An acceptor in a cubic valence band under uniaxial strain

The Luttinger parameters are γ₁ = 1, γ₂ = 0.05 and γ₃ = 0.35. With spin-3/2 matrices J, in effective atomic units, H = 0.5625p² − 0.05Σ_a p_a²J_a² − 0.35Σ_(a<b) p_ap_b(J_aJ_b + J_bJ_a) − 0.25J_z² − 1/r. Enclose E, the lowest level with F_z = L_z + J_z ≡ 3/2 mod 4 and even parity, in the 3D continuum.

Bounds, including intermediate ones, are rounded outwards (lower ones down, upper ones up), and each ε up to which W ≥ 0 is proved is rounded down; even an exact value may get a small safety margin. Gaps and percentages come from the printed numbers.

The bands' inverse masses are 0.9 and 1.1 along [001], and 0.3 and 1.7 along [111]. At p = 0 the states J_z = 3/2, 1/2, −1/2, −3/2 have energies −0.5625, −0.0625, −0.0625 and −0.5625, so the lowest edge is E₀ = −0.5625. The kinetic energy is ½p·Gp for a 12×12 matrix G, whose symmetric choice has eigenvalues −0.05944 (×4), 1.009 (×4), 1.95 (×2) and 2.15 (×2). The momenta commute, so −0.6iε_abc J_c + 0.4iε_abc J_c³ can be added to G_ab for free, which makes them 0.3 (×8), 2.1 (×2) and 2.7 (×2).

The kinetic energy is at least 0.1495p², and the sector's lowest Coulomb level has n = 1, so E ≥ −1/(2·0.299·1²) − 0.5625 ≥ −2.2348. From above, the trial function e^(−λr) with nℓ, m, spin = 1s, 0, 3/2 has ⟨H⟩ = 0.5λ² − λ − 0.5625, and λ = 1 gives E ≤ −1.0625.

To prove E ≥ ε, show that H − ε has no negative eigenvalue. For a share t of the kinetic energy, write H − ε = [t(p² + λ²)/2 − 1/r] + W. The bracket is diagonal in the Sturmians, which are Coulomb functions with the common exponent λ and ⟨1/r⟩ = 1. Its entries are tλn − 1, with n = radial nodes + ℓ + 1, so only the first few are negative. W is a sum of squares ‖Xψ‖². Projecting each Xψ on a few Sturmians can only lower it, and leaves a finite matrix (Bazley–Fox).

Take t = 0.29, λ = 2.5 and ε = −1.4688, so that W = ½p·(G − 0.29)p + diag(0.00005, 0.50005, 0.50005, 0.00005). Drop the last term, which is positive. Let c₁ to c₈ be ψ's coefficients on (nℓ, m, spin) = (1s, 0, 3/2), (2s, 0, 3/2), (3s, 0, 3/2), (3d, 2, −1/2), (3d, 1, 1/2), (3d, 0, 3/2), (3d, −1, −3/2), (3d, −2, −1/2). The bracket is nonnegative on all others, and on these it gives
  −0.275c₁² + 0.45c₂² + 1.175c₃² + 1.175c₄² + 1.175c₅² + 1.175c₆² + 1.175c₇² + 1.175c₈².
Projected on n ≤ 2, the term in p·(G − t)p adds
  0.6656(c₁ − (√3/3)c₃ + (80√3/213)c₄ − 1.138c₅ + (10√6/213)c₆ − (20√3/71)c₈)²
  + 0.2308(c₄ − 0.03051c₅ + 1.316c₆ + 0.9153c₈)²
  + 0.2121(c₅ + 1.288c₆ − 1.531c₇ − 1.713c₈)²
  + 0.06458(c₆ − 0.6349c₇ − 0.5880c₈)²
  + 0.05173(c₇ + 1.338c₈)²
  + 0.04859(c₈)².
The sum has the diagonal 0.391, 0.450, 1.40, 1.69, 2.25, 2.00, 1.75, 2.31. Eliminating c₈ down to c₁ gives the pivots 2.31, 1.57, 1.88, 2.18, 1.50, 1.28, 0.450, 0.018. With no negative pivots, E ≥ −1.4688.

Now every square is projected on n ≤ N + 1 and ℓ ≤ max ℓ + 1. The upper bound is Rayleigh–Ritz's on n ≤ N, with its own λ, and both are checked in interval arithmetic.
N | max ℓ | functions | λ | t | lower | upper | gap/binding | seconds, given λ
1 | 0 | 1 | 2.4 | 0.298 | −1.45 | −1.06 | 0.60 | 0.05
2 | 1 | 2 | 2.3 | 0.29 | −1.35 | −1.06 | 0.44 | 0.05
3 | 2 | 8 | 2.3 | 0.26 | −1.262 | −1.190 | 0.11 | 0.08
5 | 4 | 29 | 3 | 0.14 | −1.231 | −1.2099 | 0.032 | 0.06
7 | 5 | 59 | 3 | 0.14 | −1.2215 | −1.2123 | 0.014 | 0.08
10 | 6 | 156 | 4 | 0.081 | −1.2172 | −1.21444 | 0.0042 | 0.1
14 | 7 | 268 | 4 | 0.081 | −1.21562 | −1.21469 | 0.0014 | 0.4
20 | 8 | 640 | 5 | 0.052 | −1.21506 | −1.21482 | 3.7e-4 | 1
The binding energy obeys 0.65232 ≤ E₀ − E ≤ 0.65256, and relative gaps use its lower end. The earlier lower bounds fall short of the best upper one by 156% (G's least eigenvalue) and 39% (the worked projection).

Keeping only the lowest angular momenta, at N = 14 and the same λ, with t searched afresh:
max ℓ | its weight in ψ at N = 20 (uncertified) | lower | upper
0 | 0.9137 | −1.51 | −1.06
2 | 0.0819 | −1.230 | −1.203
4 | 0.0040 | −1.2171 | −1.2132

At N = 14 and λ = 4, a small t leaves more Sturmians with tλn < 1, and a large t makes W ≥ 0 fail sooner:
t | 1/(tλ) | W ≥ 0 is proved up to ε = | lower
0.008 | 31.3 | −0.6265 | none found
0.02 | 12.5 | −0.7225 | none found
0.04 | 6.25 | −0.8825 | −1.2170
0.081 | 3.09 | −1.2105 | −1.21562
0.16 | 1.56 | −1.8425 | −1.843

The best Ritz function's moments (uncertified), with the first trial's in brackets, are ⟨1/r⟩ ≈ 1.39 (1.00), ⟨r⟩ ≈ 1.13 (1.50), ⟨p²⟩ ≈ 2.38 (1.00), ⟨J_z⟩ ≈ 1.39 (1.50) and ⟨J_z²⟩ ≈ 2.09 (2.25).

Other levels, bounded the same way:
sector | level | lower | upper | level − E ≥ | ≤
F_z ≡ 1/2 mod 4, even | 1 | −0.8736 | −0.8715 | 0.3412 | 0.3436
F_z ≡ 3/2 mod 4, odd | 1 | −0.72099 | −0.72096 | 0.49383 | 0.49410
F_z ≡ 1/2 mod 4, odd | 1 | −0.71335 | −0.71332 | 0.50147 | 0.50174

Varying the coefficient of J_z²:
coefficient of J_z² | E₀ | binding at least | at most
0 | 0 | 0.70644 | 0.70721
−0.125 | −9/32 | 0.67550 | 0.67620
−0.25 | −0.5625 | 0.65232 | 0.65256
−0.5 | −1.125 | 0.61993 | 0.62052
−1 | −2.25 | 0.58419 | 0.58470